²⁵Mg in the p1/2–s1/2–d5/2 shell model with a surface delta force, spin 1/2

²⁵Mg is modelled as six protons and seven neutrons outside an inert ¹²C core, in the finite basis of the orbits 0p1/2, 1s1/2 and 0d5/2 at ε = 0, 3.1 and 3.9 MeV. They interact only through the surface delta force −4πA δ(Ω₁₂), with all radial integrals set to 1 and A = 1 MeV for pairs of isospin 0 and 0.8 MeV for isospin 1. Bound E, the lowest of the 284 levels with spin I = 1/2 and either parity.

Bounds are rounded outwards (lower ones down, upper ones up). Gaps come from the printed numbers.

Diagonal elements of the interaction V, in MeV:
p1/2–p1/2, J = 0, 1: −0.80, −1.00
p1/2–s1/2, J = 0, 1: −2.00, −1.33 (T = 0) and 0, −0.53 (T = 1)
p1/2–d5/2, J = 2, 3: −2.00, −1.14 (T = 0) and 0, −0.69 (T = 1)
s1/2–s1/2, J = 0, 1: −0.80, −1.00
s1/2–d5/2, J = 2, 3: −0.80, −2.00 (T = 0) and −0.96, 0 (T = 1)
d5/2–d5/2, J = 0…5: −2.40, −1.63, −0.55, −0.91, −0.23, −1.43
Between J = 0 pairs in p1/2, s1/2, d5/2, V ≈ [−0.80, −0.80, −1.39; −0.80, −0.80, −1.39; −1.39, −1.39, −2.40].

Average over all determinants of protons (p1/2)² (s1/2)² (d5/2)², neutrons (p1/2)² (s1/2)² (d5/2)³. Pair counts times means of the unrounded V, isospin 0 then 1, are 3·(−1.000) + 3·(−0.800) for p1/2–p1/2, 4·(−1.500) + 12·(−0.400) for p1/2–s1/2, 5·(−1.500) + 15·(−0.400) for p1/2–d5/2, 3·(−1.000) + 3·(−0.800) for s1/2–s1/2, 5·(−1.500) + 15·(−0.400) for s1/2–d5/2 and 3.5·(−1.286) + 6.5·(−0.480) for d5/2–d5/2. With Σε = 31.9, this centroid, taken without regard to spin, is −24.32.

H is the sum over 78 pairs of V + (ε₁ + ε₂)/12, whose lowest eigenvalues, with their (J, T), are at least −3.524 (0⁺, 1), −2.463 (1⁺, 0), −2.288 (3⁺, 0) and −1.742 (0⁻, 0). So E ≥ 78·(−3.524) ≥ −274.88. By Sasaki's bound one pair state holds at most (13 − 1)/2 = 6 pairs, so filling the multiplets gives E ≥ 18·(−3.524) + 18·(−2.463) + 42·(−2.288) ≥ −203.87.

Minimizing ⟨H⟩ over two-body density matrices that obey necessary conditions gives a lower bound. Coupled to good angular momentum, the matrix has 30 entries, with ⟨I²⟩ = 3/4 and ⟨T²⟩ ≥ 3/4. D, Q and G require ⟨O†O⟩ ≥ 0 for O = aa, a†a† and a†a, and T1 and T2 require ⟨O†O + OO†⟩ ≥ 0 for a†a†a† and a†a†a, in blocks labelled by the rank, parity and isospin of O. Where a row's optimum clearly violates a block not yet imposed, one is named.
conditions | blocks, largest size | E ≥ | gap | violated eigenvalue | time
D | 16, 3 | −198.58 | 2005% | G(1⁺, 0): −9.9 | 10 ms
DQ | 32, 3 | −68.82 | 437% | G(1⁺, 0): −1.7 | 40 ms
DG | 36, 3 | −42.44 | 119% | Q(3⁺, 0): −0.15 | 40 ms
DQG | 52, 3 | −40.67 | 97% | T2(3/2⁺, 1/2): −0.23 | 50 ms
+T1 | 75, 8 | −39.06 | 78% | T2(3/2⁺, 1/2): −0.18 | 90 ms
+T2 | 102, 24 | −36.29 | 45% | – | 0.2 s
From above, diagonalization in the better parity sector (1,568 states, 0.6 s) gives −32.60. So −36.29 ≤ E ≤ −32.60 MeV, with the lower bound from the +T2 row, whose own certificate isn't printed. Gaps to that upper bound are shares of 8.28 MeV, the trial state's gain below the centroid.

In the trial state, the DQG certificate's squares make up its gap of 8.07 MeV (G 72%, Q 28%). Of its 20 G blocks, these matter most. Listed, from unrounded values, are the lowest eigenvalue at the DQ optimum, the MeV lost if the block is dropped, its squares' value in the trial state, and the main transitions in its leading square.
block | eigenvalue | loss | value | transitions
(3⁺, 0) | −1.17 | 2.6 | 1.53 | 39% d5/2→s1/2, 36% s1/2→d5/2, 25% d5/2→d5/2
(3⁺, 1) | −0.15 | 1.3 | 1.84 | 40% d5/2→d5/2, 31% d5/2→s1/2, 29% s1/2→d5/2
(1⁺, 0) | −1.74 | 1.2 | 0.13 | 59% d5/2→d5/2, 38% p1/2→p1/2
(1⁺, 1) | −0.82 | 1.2 | 1.48 | 45% p1/2→p1/2, 28% d5/2→d5/2, 27% s1/2→s1/2
(3⁻, 0) | −0.88 | 0.52 | 0.13 | 86% d5/2→p1/2, 14% p1/2→d5/2
(1⁻, 0) | −1.31 | 0.15 | 0.12 | 89% s1/2→p1/2, 11% p1/2→s1/2
(0⁻, 1) | −0.25 | 0.065 | 0.10 | 92% s1/2→p1/2, 8% p1/2→s1/2
(2⁺, 1) | −0.17 | 0.035 | 0.44 | 36% d5/2→s1/2, 33% d5/2→d5/2, 31% s1/2→d5/2

The orbits' occupations (uncertified), and the number of pairs in the fullest J = 0 isotriplet:
optimum | p1/2 | s1/2 | d5/2 | pairs
DQ | 3.20 | 2.54 | 7.26 | 14.41
DQG | 3.80 | 2.35 | 6.85 | 3.50
+T1 | 3.56 | 2.73 | 6.71 | 3.62
+T2 | 3.82 | 2.94 | 6.24 | 3.27
diagonalization | 3.88 | 2.27 | 6.85 | 3.06

The lowest level of each of these spins, with the same H, has these two lower bounds and upper bound:
I | DQG | +T2 | E ≤
1/2 | −40.67 | −36.29 | −32.60
3/2 | −40.56 | −36.01 | −33.63
5/2 | −40.31 | −35.48 | −33.38
7/2 | −39.91 | −34.71 | −32.06
9/2 | −39.32 | −33.69 | −31.19
11/2 | −38.54 | −32.38 | −29.48
13/2 | −37.54 | −30.69 | −28.58
These figures can't order I = 1/2, 5/2, 7/2 or 9/2 against I = 3/2. Above the I = 3/2 level, I = 11/2 lies at 1.25 to 6.53 and I = 13/2 lies at 2.94 to 7.43 MeV.